Dicke model of 2 + 10 qubits with a diamagnetic term

Qubits with Pauli matrices X, Y, Z form groups of N = 2 and 10, and Σₛ sums over group s. They couple to an untruncated mode through q = a + a† and yₛ = ΣₛXᵢ/√Nₛ. In units of a's quantum,
H = a†a + 0.125Σ₁Zᵢ + 0.5Σ₂Zᵢ + 0.25q² + 0.2qy₁ + 0.2qy₂.
Enclose the ground energy E over all spin sectors, and ⟨q²⟩.

Bounds and percentage ranges are rounded outwards (lower ends down, upper ends up), and product states' energies are rounded up. Gaps and percentage errors come from the printed numbers.

With |A|² = A†A, a†a = |a − a†|²/4 + q²/4 − 1/2, so the commuting coordinates x = (q, y₁, y₂) have the potential xᵀKx/4, with K = [2, 0.4, 0.4; 0.4, 0, 0; 0.4, 0, 0]. The qubits' splittings are Δ = 0.25, 1. If each group were an oscillator (Holstein–Primakoff), the squared frequencies would be the eigenvalues of diag(1, 0.25, 1)(K + diag(0, 0.25, 1)), so z³ − 3.0625z² + 1.9875z − 0.075 = 0 and z ≈ 0.0402, 0.865, 2.16. The unrounded roots estimate E as (Σ√z − 2.25)/2 − 5.25 ≈ −5.075348. A product state with ⟨X⟩ = 0, 0, and each mode in its best Gaussian state, gives E ≤ −5.042893. Ritz's method on 1023 permutation-symmetric states about it gives E ≤ −5.074036, a gain of C ≈ 0.0311.

From below, subtract |A|²/4 for one operator A on each mode and each qubit, as if the ground state were a Gaussian in x.
For a: A = (a − a†) + 1.398q + 0.249y₁ + 0.168y₂. Its commutator leaves (1.398 − 1)/2 = 0.199.
For a qubit of group 1: A = −icY + 0.536(X − y₁/√2) + (0.121q + 0.472y₁ − 0.016y₂)/√2. Its own X has the weight 0.536 + (0.472 − 0.536)/2 = 0.504, so c = 0.25/0.504 ≈ 0.496032 makes the commutator supply 0.125Z. In the sum over the group, Σ(X − y/√N)² = N − y² and its cross terms cancel, so the group costs 2(c² + 0.536²)/4 ≤ 0.266672.
For a qubit of group 2: A = −icY + 1.003(X − y₂/√10) + (0.168q − 0.034y₁ + 0.987y₂)/√10. Its own X has the weight 1.003 + (0.987 − 1.003)/10 = 1.0014, so c = 1/1.0014 ≈ 0.998602, and the cost is 10(c² + 1.003²)/4 ≤ 5.008038.
Let W's rows be the linear forms in x that end each A. What is left of K is
K + diag(0, 0.536², 1.003²) − WᵀW = [0.002731, 0.000498, 0.001256; 0.000498, 0.001355, −0.000722; 0.001256, −0.000722, 0.00336].
That is positive semidefinite, with the nonzero pivots 0.0027, 0.0013, 0.0021, so E ≥ 0.199 − 0.266672 − 5.008038 = −5.07571.

With more digits, and with parts of W left out:
restriction | lower bound | gap/C | time
no x in the mode's A (adiabatic) | −5.751 | 22 | 10 ms
W diagonal | −5.427 | 11 | 10 ms
no q in the qubits' A | −5.086 | 0.38 | 10 ms
no y in the mode's A | −5.177 | 3.3 | 10 ms
no restriction | −5.074103 | 0.0022 | 10 ms
The oscillator estimate is too low by 4.0% to 4.3% of C.

Re-optimized squares give H + 0.01q² ≥ −5.066475 and H − 0.01q² ≥ −5.081826. Subtracting E ≤ −5.074036 and dividing shows 0.7561 ≤ ⟨q²⟩ ≤ 0.779 in the ground state, where a's vacuum has 1.

With one thing changed, and C taken afresh in each row:
change | product state's ⟨X⟩ | its energy | oscillator estimate | E | gap/C
mode–qubit couplings × 0.25 | 0, 0 | −5.0428932 | −5.0446994 | [−5.0446968, −5.0446962] | 3.3e-4
× 0.5 | 0, 0 | −5.0428932 | −5.0502661 | [−5.0502142, −5.0502114] | 3.8e-4
× 0.75 | 0, 0 | −5.042893 | −5.060102 | [−5.059794, −5.059777] | 0.0010
× 1.5 | 0, 0 | −5.04289 | −5.14125 | [−5.12247, −5.12172] | 0.0095
× 2 | 0.845, 0.174 | −5.0939 | unstable | [−5.2203, −5.2145] | 0.048
each N × 4 | 0, 0 | −20.792893 | −20.825348 | [−20.824992, −20.824961] | 9.7e-4
each N × 20 | 0, 0 | −104.7928932 | −104.8253476 | [−104.8252735, −104.8252660] | 2.3e-4